Covering a molecule with small reduced density matrices: 9 electrons in 9 orbitals of H₂B···F···CH=CH₂ with F 2.10 Å from B and 1.56 Å from C5

The reacting complex H₂B···F···CH=CH₂, with F 2.10 Å from B and 1.56 Å from C5, in a straight line. It lies in the xy plane. Bond lengths in Å: B–H3, B–H4 1.16. We keep 9 electrons in 9 atom-centred combinations of ROHF/6-31G orbitals of the doublet, and freeze the other 22. They are 1 = sp(F→C5), 2 = sp(C5→F), 3 = sp(B→H3), 4 = s(H3), 5 = sp(B→H4), 6 = s(H4), 7 = p(F), 8 = sp(B), 9 = pz(B).

H = Σ h_pq E_pq + ½ Σ (pq|rs)(E_pq E_rs − δ_qr E_ps), where E_pq = a_p†a_q + b_p†b_q, and a and b annihilate up and down electrons. Our bounds are for this finite model, defined by these rounded integrals, with h_pq = h_qp, (pq|rs) = (qp|rs) = (rs|pq) and all others zero. Repulsion integrals under 8 were replaced by their mean field. All energies are in millihartree.
h11 = −4230, h22 = −2416, h33 = −2790, h44 = −2354, h55 = −2790, h66 = −2358, h77 = −3988, h88 = −2924, h99 = −2717, h12 = −294, h13 = −14, h14 = 8, h15 = −14, h16 = 8, h17 = 1, h18 = 59, h23 = −5, h24 = −6, h25 = −4, h26 = −7, h27 = 1, h28 = −22, h34 = −390, h36 = −35, h37 = −8, h38 = −59, h45 = −35, h46 = −52, h47 = −9, h48 = −33, h56 = −389, h57 = 8, h58 = −59, h67 = 10, h68 = −34, h78 = −1
(11|11) = 1059, (11|22) = 468, (11|33) = 221, (11|44) = 173, (11|55) = 221, (11|66) = 173, (11|77) = 855, (11|88) = 304, (11|99) = 228, (22|22) = 731, (22|33) = 150, (22|44) = 128, (22|55) = 151, (22|66) = 128, (22|77) = 391, (22|88) = 183, (22|99) = 154, (33|33) = 631, (33|44) = 461, (33|55) = 505, (33|66) = 334, (33|77) = 228, (33|88) = 475, (33|99) = 486, (44|44) = 854, (44|55) = 334, (44|66) = 239, (44|77) = 178, (44|88) = 321, (44|99) = 339, (55|55) = 631, (55|66) = 461, (55|77) = 228, (55|88) = 475, (55|99) = 486, (66|66) = 854, (66|77) = 178, (66|88) = 320, (66|99) = 339, (77|77) = 892, (77|88) = 311, (77|99) = 234, (88|88) = 539, (88|99) = 444, (99|99) = 481
(12|12) = 13, (17|17) = 63, (34|34) = 11, (35|35) = 48, (36|36) = 8, (38|38) = 51, (39|39) = 64, (45|45) = 8, (48|48) = 8, (56|56) = 11, (58|58) = 51, (59|59) = 64, (89|89) = 42
(11|12) = −17, (11|13) = 10, (11|15) = 10, (11|18) = 25, (11|35) = −22, (11|37) = −8, (11|38) = 16, (11|47) = 9, (11|48) = 11, (11|57) = 8, (11|58) = 16, (11|67) = −9, (11|68) = 11, (22|12) = 16, (22|35) = −11, (22|38) = 8, (22|58) = 8, (33|34) = 12, (33|35) = 14, (33|36) = 22, (33|38) = 12, (33|56) = −12, (33|58) = −40, (33|68) = 16, (44|35) = 17, (44|36) = 16, (44|45) = −38, (44|48) = −37, (44|56) = −9, (44|58) = −39, (44|68) = 11, (55|34) = −12, (55|35) = 14, (55|38) = −40, (55|45) = 22, (55|48) = 16, (55|56) = 12, (55|58) = 12, (66|34) = −9, (66|35) = 17, (66|36) = −38, (66|38) = −39, (66|45) = 16, (66|48) = 11, (66|68) = −37, (77|12) = −19, (77|13) = 8, (77|15) = 8, (77|18) = 20, (77|35) = −23, (77|37) = −8, (77|38) = 17, (77|47) = 9, (77|48) = 11, (77|57) = 8, (77|58) = 17, (77|67) = −9, (77|68) = 11, (88|28) = −8, (88|34) = −9, (88|35) = −28, (88|36) = 17, (88|38) = 23, (88|45) = 17, (88|48) = 15, (88|56) = −9, (88|58) = 23, (88|68) = 15, (99|35) = 12, (99|36) = 9, (99|45) = 9
(34|58) = −9, (35|38) = −28, (35|48) = −8, (35|58) = −28, (35|68) = −8, (36|38) = 12, (38|56) = −9, (38|68) = 12, (39|59) = 35, (39|89) = 23, (45|58) = 12, (48|58) = 12, (59|89) = 23

We want to raise a lower bound on the energy E of the lowest doublet by treating small clusters of orbitals exactly. Which clusters should they be, and how much does it matter that they agree where they overlap? The variational 2-RDM (two-electron reduced density matrix) lower bound, or bootstrap, is a semidefinite program. Its unknowns are the one- and two-body moments (expectation values), and it minimizes ⟨H⟩ under conditions that the true state meets. The moments that it finds, the minimizer, need not be those of any state. They can be taken real, and averaged over spin rotations and the changes of orbitals' signs that leave H unchanged. For an open shell, averaging over rotations makes the program smaller but the bound weaker. We start with the sum rules ⟨N⟩ = 9, ⟨E_pq N⟩ = 9⟨E_pq⟩ and ⟨S²⟩ = ¾, and with ⟨O†O⟩ ≥ 0 for every O that removes two electrons (the P condition), adds two (Q) or moves one (G). At each step we try several further conditions, and keep the cheapest that gains at least half as much as the best.

For orbital 1, say, n1 = E11, m1 = 2 − n1, q1 = n1 − 1, S1 is its spin, and z1 and s1 project on zero and single occupation. A configuration lists the number of electrons in each orbital. The upper bound comes from a trial state, here the lowest doublet eigenvector, at −18116.748. Its main configurations, with their weights rounded down, are 111111210 16.8%, 201111210 12.9%, 111102210 6.1%, 110211210 6.0%, 112011210 5.8%, 111120210 5.8%. Numbers are computed in floating point unless they are called proved. Proved bounds are rounded outwards. Unproved energies and gains can be off by 1 in their last digit, as we round them so that they add up. Working uses the printed numbers, an expectation value given without working uses the unrounded moments, and a 0 may be a small number rounded.

Step 1. P, Q and G give −18136.425, which leaves a gap of 19.677. We show a few of the moments, rounded, in units of 10⁻³. We mostly pick ones that differ a lot from the trial state's, or that a test below depends on.
moment | meaning | trial state | minimizer
n9 | electrons in pz(B) | 11 | 454
q8 | excess electrons in sp(B) | −50 | −436
s8 | sp(B) singly occupied | 926 | 554
q1q8 | excess electrons in sp(F→C5) times excess electrons in sp(B) | −43 | −207
S1·S8 | spin correlation of sp(F→C5) and sp(B) | −37 | −46
E83 | an electron from sp(B→H3) to sp(B) | 86 | 120
E85 | an electron from sp(B→H4) to sp(B) | 84 | 123
Against the trial state, the minimizer changes the terms of H that move no electrons by −34.34. Among the others, it saves most on moving an electron from sp(B→H4) to sp(B) (−10.00), then an electron from sp(B→H3) to sp(B) (−9.13).

Erdahl's T1 condition is ⟨O†O + OO†⟩ ≥ 0 for any sum O of products of three annihilators. The three-body terms cancel. T2 is like T1, but for products of a creator followed by two annihilators. The negative eigenvalues of the whole T1 matrix, over spin orbitals, add up to −442 in those units, with most weight on products of the orbitals 349 (6%), 128 (6%), 569 (6%) and 129 (2%). Those of T2 add up to −1699, led by 6†34 (1%), 4†56 (1%), 8†56 (1%) and 8†34 (1%).

To find the numbered tests, we scan thousands of simple inequalities at the minimizer, and pick a few that it breaks, favouring short ones with a large estimated gain.

(1) X = m7 − q1 − q2 − q8, or 5 less the electrons in sp(F→C5), sp(C5→F), p(F) and sp(B), takes integer values, so X² ≥ X.
⟨X⟩ = ⟨m7 − q1 − q2 − q8⟩ = 5 − 384 − (−368) − (−436) = 425
⟨X²⟩ = ⟨3 + m7 − s1 − s2 + 2 z7 − s8 + 2 q1q2 − 2 q1m7 + 2 q1q8 − 2 q2m7 + 2 q2q8 − 2 m7q8⟩ = 3000 + 5 − 520 − 533 + 2(0) − 554 + 2(−452) − 2(4) + 2(−207) − 2(−2) + 2(166) − 2(−1) = 410
⟨½X(X − 1)⟩ = ½(410) − ½(425) = −7.5, which is impossible. The trial state gives 5.2.

(2) An odd number of electrons in sp(F→C5), sp(C5→F) and sp(B) leaves a net spin. With Y = q1 + q2 + q8 and T = S1 + S2 + S8, Y + 2Tz is odd, so its square is at least 1, and averaging over rotations gives 3Y² + 4T² ≥ 3.
⟨Y²⟩ = ⟨3 − s1 − s2 − s8 + 2 q1q2 + 2 q1q8 + 2 q2q8⟩ = 3000 − 520 − 533 − 554 + 2(−452) + 2(−207) + 2(166) = 407
⟨T²⟩ = ⟨¾ s1 + ¾ s2 + ¾ s8 + 2 S1·S2 + 2 S1·S8 + 2 S2·S8⟩ = ¾(520) + ¾(533) + ¾(554) + 2(−373) + 2(−46) + 2(29) ≈ 425
⟨3Y² + 4T² − 3⟩ = 3(407) + 4(425) − 3000 = −79, which is impossible. The trial state gives 4.1.

We can ask that a few orbitals have a positive reduced density matrix, with only the electron numbers and spins that the other orbitals can complete. Its higher moments are new unknowns, shared with any other condition on those orbitals.
A condition's cost is its number of Lagrange multipliers: one for an equation or inequality, and r(r + 1)/2 for each spin block with r rows, which makes 10044 for P, Q and G. Its least eigenvalue is that of its matrix at the current minimizer, in the moments' units, with a row for each distinct product of operators. Its gain is the rise in the bound when we add it and solve again. A density matrix has a row for each allowed state. Higher moments are chosen to make the least eigenvalue as large as possible, even where kept conditions share them.
We rank the small sets of orbitals by an estimate of their gain, and try the leading ones and a few others. Once we have kept two sets of four orbitals, we rank only sets of three, and try a set of four only if a test points to it or it was a runner-up in the last step.
condition | cost | least eigenvalue | gain
density matrix of {1,2,8} | 105 | −0.50 | 1.297
density matrix of {2,4,6} | 105 | 3.1 | 0.000
density matrix of {3,4,8} | 105 | −0.17 | 0.229
density matrix of {5,6,8} | 105 | −0.15 | 0.281
density matrix of {1,2,7,8} | 945 | −0.13 | 1.358
density matrix of {3,4,5,6} | 945 | −0.19 | 2.929
density matrix of {3,5,6,8} | 945 | −0.12 | 2.608
We keep the density matrix of {3,4,5,6}, and the gap falls to 16.748.

T2′ extends T2 by letting each of its two squares add its own single annihilators, on any of the same orbitals, to O. Braces limit O to some orbitals. Doublet or quartet limits O to that spin. An independent density matrix keeps its higher moments to itself, which matters only if it has two or more orbitals in common with another. Occupation probabilities are only the diagonal of a density matrix: each pattern of up and down electrons on the orbitals gets a nonnegative probability. Three-positivity is ⟨O†O⟩ ≥ 0 for every O with terms of degree one and three, with the three-body moments as new unknowns.
How much of that density matrix was needed? Each of these follows from it, and is tried in its place.
condition | cost | least eigenvalue | gain | part of its gain
occupation probabilities of {3,4,5,6} | 136 | 0.03 | 0.000 | 0%
T1 on {3,4,5,6} | 220 | −2.5 | 0.280 | 10%
quartet T2 on {3,4,5,6} | 300 | −1.6 | 0.110 | 4%
density matrices of {3,4,5}, {3,4,6}, {3,5,6} and {4,5,6} | 420 | −0.14 | 0.356 | 12%
independent density matrices of {3,4,5}, {3,4,6}, {3,5,6} and {4,5,6} | 420 | – | 0.188 | 6%
T2′ on {3,4,5,6} | 2928 | −10 | 1.416 | 48%
T1 on {3,4,5,6} plus T2′ on {3,4,5,6} | 3148 | – | 1.416 | 48%
three-positivity on {3,4,5,6} | 5732 | −9.8 | 2.412 | 82%

Step 2.
moment | meaning | trial state | minimizer
n9 | electrons in pz(B) | 11 | 416
q8 | excess electrons in sp(B) | −50 | −400
q1q8 | excess electrons in sp(F→C5) times excess electrons in sp(B) | −43 | −194
S1·S8 | spin correlation of sp(F→C5) and sp(B) | −37 | −49
E85 | an electron from sp(B→H4) to sp(B) | 84 | 118

(3) X = −q1 − q2 − q8, or 3 less the electrons in sp(F→C5), sp(C5→F) and sp(B), takes integer values, so X² ≥ X.
⟨X⟩ = ⟨−q1 − q2 − q8⟩ = −383 − (−365) − (−400) = 382
⟨X²⟩ = ⟨3 − s1 − s2 − s8 + 2 q1q2 + 2 q1q8 + 2 q2q8⟩ = 3000 − 520 − 535 − 589 + 2(−450) + 2(−194) + 2(151) = 370
⟨½X(X − 1)⟩ = ½(370) − ½(382) = −6, which is impossible. The trial state gives 5.5.

(4) An odd number of electrons in sp(F→C5), sp(C5→F), p(F) and sp(B) leaves a net spin. With Y = q1 + q2 − m7 + q8 and T = S1 + S2 − S7 + S8, Y + 2Tz is odd, so 3Y² + 4T² ≥ 3.
⟨Y²⟩ = ⟨3 + m7 − s1 − s2 + 2 z7 − s8 + 2 q1q2 − 2 q1m7 + 2 q1q8 − 2 q2m7 + 2 q2q8 − 2 m7q8⟩ = 3000 + 5 − 520 − 535 + 2(0) − 589 + 2(−450) − 2(4) + 2(−194) − 2(−2) + 2(151) − 2(−1) = 373
⟨T²⟩ = ⟨¾ s1 + ¾ s2 + ¾ s7 + ¾ s8 + 2 S1·S2 − 2 S1·S7 + 2 S1·S8 − 2 S2·S7 + 2 S2·S8 − 2 S7·S8⟩ = ¾(520) + ¾(535) + ¾(5) + ¾(589) + 2(−373) − 2(0) + 2(−49) − 2(0) + 2(29) − 2(0) ≈ 451
⟨3Y² + 4T² − 3⟩ = 3(373) + 4(451) − 3000 = −77, which is impossible. The trial state gives 19.6.

condition | cost | least eigenvalue | gain if independent | gain
density matrix of {1,2,8} | 105 | −0.52 | – | 1.391
density matrix of {3,4,8} | 105 | −0.21 | 0.230 | 0.310
density matrix of {3,7,8} | 105 | 0.02 | – | 0.000
density matrix of {5,6,8} | 105 | −0.17 | 0.206 | 0.301
density matrix of {1,2,4,8} | 945 | −0.14 | – | 1.721
density matrix of {1,2,7,8} | 945 | −0.14 | – | 1.457
density matrix of {1,2,8,9} | 945 | −0.22 | – | 1.644
density matrix of {3,5,6,8} | 945 | −0.09 | 1.405 | 1.734
We keep the density matrix of {1,2,8}, and the gap falls to 15.357.

Step 3.
moment | meaning | trial state | minimizer
n9 | electrons in pz(B) | 11 | 421
q8 | excess electrons in sp(B) | −50 | −402
s8 | sp(B) singly occupied | 926 | 583
E83 | an electron from sp(B→H3) to sp(B) | 86 | 119
E85 | an electron from sp(B→H4) to sp(B) | 84 | 120

The negative eigenvalues of T1 add up to −281, led by 349 (6%), 569 (5%), 129 (5%) and 568 (4%). Those of T2 add up to −1061, led by 9†56 (2%), 8†56 (2%), 8†34 (2%) and 9†34 (2%).

condition | cost | least eigenvalue | gain if independent | gain
density matrix of {1,3,8} | 105 | 0.06 | 0.000 | 0.000
density matrix of {3,4,8} | 105 | −0.14 | 0.145 | 0.221
density matrix of {5,6,8} | 105 | −0.11 | 0.139 | 0.235
density matrix of {5,6,9} | 105 | −0.26 | 0.111 | 0.123
density matrix of {1,2,4,8} | 945 | −0.03 | 0.330 | 0.330
density matrix of {3,5,6,8} | 945 | −0.08 | 1.356 | 1.681
density matrix of {5,6,8,9} | 945 | −0.13 | 1.289 | 1.353
We keep the density matrix of {3,5,6,8}, and the gap falls to 13.676.

Step 4.
moment | meaning | trial state | minimizer
n9 | electrons in pz(B) | 11 | 481
q8 | excess electrons in sp(B) | −50 | −454
s8 | sp(B) singly occupied | 926 | 533
E83 | an electron from sp(B→H3) to sp(B) | 86 | 124
E85 | an electron from sp(B→H4) to sp(B) | 84 | 123
Against the trial state, the minimizer changes the terms of H that move no electrons by −29.47. Among the others, it saves most on moving an electron from sp(B→H4) to sp(B) (−10.27), then an electron from sp(B→H3) to sp(B) (−9.79).

condition | cost | least eigenvalue | gain if independent | gain
density matrix of {1,2,3} | 105 | 0.01 | 0.000 | 0.004
density matrix of {1,2,4} | 105 | 0.01 | 0.000 | 0.006
density matrix of {1,3,7} | 105 | 0 | – | 0.000
density matrix of {3,4,8} | 105 | −0.14 | 0.157 | 0.290
density matrix of {5,6,8,9} | 945 | −0.10 | 0.667 | 0.971
We keep the density matrix of {5,6,8,9}, and the gap falls to 12.705.

In one more step we solve with 5 conditions, but the one that we would keep narrows the gap by only 2%. We stop without it.

These four additions cost 2940. Leaving out each addition in turn would lose 2.169, 1.365, 1.299 and 0.971. For comparison, P, Q and G would leave 9.328 with all of T1 at a cost of 32490, or 0.701 with all of T2′ at a cost of 332028.

For the member of the multiplet with Sz = S, which S₊ annihilates, instead of the average over rotations, P, Q and G alone would cost 29151 and leave an energy gap of 10.258.

For the conditions that we kept, the Lagrange multipliers write H as a constant plus terms with nonnegative expectation values (a sum-of-squares certificate, too long to print). Rounding them and the trial state, checking in exact arithmetic and rounding the result outwards proves −18129.454 ≤ E ≤ −18116.748.
Evaluating the certificate in the trial state shows where the remaining gap is, rounded so as to add up: 1.854 in P, 1.196 in Q, 7.139 in G, 0.857 in the density matrix of {3,4,5,6}, 0.193 in the density matrix of {1,2,8}, 1.103 in the density matrix of {3,5,6,8} and 0.363 in the density matrix of {5,6,8,9}.